Order of two Bloch levels at K in a hexagonal lattice with plane group p6mm

A particle in the infinite continuum has H = −∇² + V, with

V = −1.5 C₁
C₁ = cos(3x − 2y) + cos(3x − y) + cos(2x − 3y) + cos(2x + y) + cos(x − 3y) + cos(x + 2y)

The coordinates are the phases bᵢ·r of the cell's reciprocal basis, so ∇² = ∂x² + ∂x∂y + ∂y², with energies in units of ħ²b₁²/2m. Reciprocal vectors G = (h, j) have integer entries, and |G|² = h² + hj + j².

At Bloch vectors ±k, with k = (1/3, 1/3), sector A is odd under (x, y) → (−x, −x + y) and (x, x − y). Sector B is even under (−x, −x + y) and (−x + y, y). Bound their lowest levels, E_A and E_B, and Δ = E_B − E_A.

Bounds are rounded outwards (lower ones down, upper ones up). Percentages, and bounds on Δ for this V, come from the printed numbers.

Term by term, V ≥ v = −(1.5×6) = −9.

Sector A has symmetrized waves of kinetic energy 1/3, 4/3, 7/3, …, of which 18 are needed.

function | kinetic energy t | mean square
f₁ = cos(2x/3 − y/3) − cos(x/3 + y/3) | 1/3 | 1
f₂ = cos(4x/3 − 5y/3) − cos(x/3 − 5y/3) | 7/3 | 1
f₃ = cos(7x/3 − 2y/3) − cos(5x/3 + 2y/3) | 13/3 | 1
f₄ = cos(7x/3 − 5y/3) − cos(2x/3 + 5y/3) | 13/3 | 1
f₅ = cos(8x/3 − 4y/3) − cos(4x/3 + 4y/3) | 16/3 | 1
f₆ = cos(8x/3 − 7y/3) − cos(x/3 + 7y/3) | 19/3 | 1
f₇ = cos(7x/3 − 8y/3) − cos(x/3 − 8y/3) | 19/3 | 1
f₈ = cos(10x/3 − 5y/3) − cos(5x/3 + 5y/3) | 25/3 | 1
f₉ = cos(10x/3 − 2y/3) − cos(8x/3 + 2y/3) | 28/3 | 1
f₁₀ = cos(8x/3 − 10y/3) − cos(2x/3 − 10y/3) | 28/3 | 1
f₁₁ = cos(11x/3 − 4y/3) − cos(7x/3 + 4y/3) | 31/3 | 1
f₁₂ = cos(11x/3 − 7y/3) − cos(4x/3 + 7y/3) | 31/3 | 1
f₁₃ = cos(10x/3 − 11y/3) − cos(x/3 − 11y/3) | 37/3 | 1
f₁₄ = cos(13x/3 − 11y/3) − cos(2x/3 + 11y/3) | 49/3 | 1
f₁₅ = cos(14x/3 − 4y/3) − cos(10x/3 + 4y/3) | 52/3 | 1
f₁₆ = cos(14x/3 − y/3) − cos(13x/3 + y/3) | 61/3 | 1
f₁₇ = cos(16x/3 − 8y/3) − cos(8x/3 + 8y/3) | 64/3 | 1
f₁₈ = cos(16x/3 − 5y/3) − cos(11x/3 + 5y/3) | 67/3 | 1

C₁f₁ = (1/2) f₃ + (1/2) f₄ − (1/2) f₅ − (1/2) f₆ − (1/2) f₇ − (1/2) f₈ − (1/2) f₉ + (1/2) f₁₀ + (1/2) f₁₁ + (1/2) f₁₂
Vf₁ = −0.75 f₃ − 0.75 f₄ + 0.75 f₅ + 0.75 f₆ + 0.75 f₇ + 0.75 f₈ + 0.75 f₉ − 0.75 f₁₀ − 0.75 f₁₁ − 0.75 f₁₂
C₁f₃ = (1/2) f₁ − (1/2) f₂ − (1/2) f₆ − (1/2) f₁₂ + (1/2) f₁₃ + (1/2) f₁₄ − (1/2) f₁₅ − (1/2) f₁₆ + (1/2) f₁₇ + (1/2) f₁₈
Vf₃ = −0.75 f₁ + 0.75 f₂ + 0.75 f₆ + 0.75 f₁₂ − 0.75 f₁₃ − 0.75 f₁₄ + 0.75 f₁₅ + 0.75 f₁₆ − 0.75 f₁₇ − 0.75 f₁₈

So f₁ has energy θ = 1/3, and squared couplings (after normalization) w₃ = 0.75² = 0.5625, w₄ = 0.75² = 0.5625, w₅ = 0.75² = 0.5625, w₆ = 0.75² = 0.5625, w₇ = 0.75² = 0.5625, w₈ = 0.75² = 0.5625, w₉ = 0.75² = 0.5625, w₁₀ = 0.75² = 0.5625, w₁₁ = 0.75² = 0.5625 and w₁₂ = 0.75² = 0.5625. Orthogonal to f₁ and f₃, H ≥ t + v ≥ 4/3 − 9 = −23/3. So E = −7.67 is a lower bound if the Schur complement of H − E on f₁ and f₃ is nonnegative. Each other function lowers that by at most the product of its couplings over t + v − E, which leaves [[a, b], [b, c]], with
a = 2401/300 − 0.5625/(901/300) − 0.5625/(1201/300) − 1.125/(1501/300) − 0.5625/(2101/300) − 1.125/(2401/300) − 1.125/(2701/300) ≥ 7.104
c = 3601/300 − 0.5625/(301/300) − 0.5625/(1501/300) − 0.5625/(2701/300) − 0.5625/(3301/300) − 0.5625/(4501/300) − 0.5625/(4801/300) − 0.5625/(5701/300) − 0.5625/(6001/300) − 0.5625/(6301/300) ≥ 11.059
|b| = |−0.75 − 0.5625/(1501/300) + 0.5625/(2701/300)| ≤ 0.8
As a > 0 and ac ≥ b², E_A ≥ −7.67. From above, f₁ + u f₃ has energy (1/3 − 1.5 u + (13/3) u²)/(1 + u²), and u = 0.18 gives E_A ≤ 0.20.

Sector B starts at t = 1/3, 4/3, 7/3, …, of which ten are needed.

function | t | mean square
g₁ = cos(2x/3 − y/3) + cos(x/3 − 2y/3) + cos(x/3 + y/3) | 1/3 | 3/2
g₂ = cos(7x/3 − 5y/3) + cos(7x/3 − 2y/3) + cos(5x/3 − 7y/3) + cos(5x/3 + 2y/3) + cos(2x/3 − 7y/3) + cos(2x/3 + 5y/3) | 13/3 | 3
g₃ = cos(8x/3 − 4y/3) + cos(4x/3 − 8y/3) + cos(4x/3 + 4y/3) | 16/3 | 3/2
g₄ = cos(8x/3 − 7y/3) + cos(8x/3 − y/3) + cos(7x/3 − 8y/3) + cos(7x/3 + y/3) + cos(x/3 − 8y/3) + cos(x/3 + 7y/3) | 19/3 | 3
g₅ = cos(10x/3 − 5y/3) + cos(5x/3 − 10y/3) + cos(5x/3 + 5y/3) | 25/3 | 3/2
g₆ = cos(10x/3 − 8y/3) + cos(10x/3 − 2y/3) + cos(8x/3 − 10y/3) + cos(8x/3 + 2y/3) + cos(2x/3 − 10y/3) + cos(2x/3 + 8y/3) | 28/3 | 3
g₇ = cos(11x/3 − 7y/3) + cos(11x/3 − 4y/3) + cos(7x/3 − 11y/3) + cos(7x/3 + 4y/3) + cos(4x/3 − 11y/3) + cos(4x/3 + 7y/3) | 31/3 | 3
g₈ = cos(13x/3 − 11y/3) + cos(13x/3 − 2y/3) + cos(11x/3 − 13y/3) + cos(11x/3 + 2y/3) + cos(2x/3 − 13y/3) + cos(2x/3 + 11y/3) | 49/3 | 3
g₉ = cos(14x/3 − 13y/3) + cos(14x/3 − y/3) + cos(13x/3 − 14y/3) + cos(13x/3 + y/3) + cos(x/3 − 14y/3) + cos(x/3 + 13y/3) | 61/3 | 3
g₁₀ = cos(17x/3 − 10y/3) + cos(17x/3 − 7y/3) + cos(10x/3 − 17y/3) + cos(10x/3 + 7y/3) + cos(7x/3 − 17y/3) + cos(7x/3 + 10y/3) | 73/3 | 3

C₁g₁ = (1/2) g₂ + g₃ + (1/2) g₄ + g₅ + (1/2) g₆ + (1/2) g₇
Vg₁ = −0.75 g₂ − 1.5 g₃ − 0.75 g₄ − 1.5 g₅ − 0.75 g₆ − 0.75 g₇
C₁g₃ = g₁ + (1/2) g₂ + g₅ + (1/2) g₈ + (1/2) g₉ + (1/2) g₁₀
Vg₃ = −1.5 g₁ − 0.75 g₂ − 1.5 g₅ − 0.75 g₈ − 0.75 g₉ − 0.75 g₁₀

Here θ = 1/3, and w₂ = 0.75²×2 = 1.125, w₃ = 1.5² = 2.25, w₄ = 0.75²×2 = 1.125, w₅ = 1.5² = 2.25, w₆ = 0.75²×2 = 1.125 and w₇ = 0.75²×2 = 1.125. Keeping g₁ and g₃, with E = −7.67 below 4/3 − 9:
a = 2401/300 − 1.125/(901/300) − 1.125/(1501/300) − 2.25/(2101/300) − 1.125/(2401/300) − 1.125/(2701/300) ≥ 6.817
c = 3901/300 − 1.125/(901/300) − 2.25/(2101/300) − 1.125/(4501/300) − 1.125/(5701/300) − 1.125/(6901/300) ≥ 12.124
|b| = |−1.5 − 1.125/(901/300) − 2.25/(2101/300)| ≤ 2.196
As a > 0 and ac ≥ b², E_B ≥ −7.67. From above, g₁ + u g₃ has energy (1/3 − 3 u + (16/3) u²)/(1 + u²), and u = 0.28 gives E_B ≤ −0.08.

So far −7.87 ≤ Δ ≤ 7.59, which leaves the order open. Now let P project on a sector's n functions of least kinetic energy, listed above or not. Ritz's upper bound ignores the rest. Schur's lower bound keeps the couplings to them, but lowers V to −9 among them. Aronszajn's lowers W = V + 9 ≥ 0 to WP(PWP)⁻¹PW, and also bounds the second level, which Temple's inequality needs.

sector | n | Ritz (upper) | Schur | Aronszajn | Temple | (upper − best lower)/splitting | time
A | 1 | 0.34 | −7.67 | −7.67 | no bound | 547% | 3 ms
A | 5 | 0.34 | −5.11 | −4.82 | no bound | 353% | 3 ms
A | 12 | −0.29 | −1.74 | −1.57 | no bound | 87% | 4 ms
A | 29 | −0.601 | −0.634 | −0.633 | −1.555 | 2.2% | 5 ms
A | 64 | −0.62095 | −0.62112 | −0.62112 | −0.63278 | 0.012% | 10 ms
A | 142 | −0.62108762 | −0.62108768 | −0.62108768 | −0.62109643 | 4.1×10⁻⁶% | 32 ms
B | 1 | 0.34 | −7.67 | −7.67 | no bound | 547% | 3 ms
B | 3 | 0.00 | −5.55 | −4.93 | no bound | 337% | 3 ms
B | 7 | −1.31 | −3.05 | −2.67 | −15.74 | 93% | 4 ms
B | 16 | −2.029 | −2.107 | −2.099 | −2.923 | 4.8% | 4 ms
B | 36 | −2.08435 | −2.08454 | −2.08453 | −2.09004 | 0.012% | 6 ms
B | 81 | −2.08451257 | −2.08451258 | −2.08451258 | −2.08451276 | 6.8×10⁻⁷% | 13 ms

Hence −1.46342496 ≤ Δ ≤ −1.46342489, and B is lower. Among all the levels at this k (uncertified), E_A is shared by bands 2 and 3 and E_B is band 1.

First-order perturbation theory gives Δ = 0, missing the splitting. Second order gives 1/3 − 1.125/4 − 0.5625/5 − 1.125/6 − 0.5625/8 − 1.125/9 − 1.125/10 ≈ −0.5557 for A, which is provably too high, by about 4.5% of |Δ|. For B it gives 1/3 − 1.125/4 − 2.25/5 − 1.125/6 − 2.25/8 − 1.125/9 − 1.125/10 ≈ −1.1042, which is provably too high, by about 67% of |Δ|.

With λV in place of V, the two unrounded second-order sums predict Δ ≈ −0.54844 λ².

λ | predicted | certified Δ
−1 | −0.548 | [−0.287, −0.286]
0.25 | −0.0343 | [−0.0434, −0.0433]
0.5 | −0.137 | [−0.250, −0.249]
1 | −0.548 | [−1.47, −1.46]
2 | −2.19 | [−4.61, −4.60]
4 | −8.78 | [−11.1, −11.0]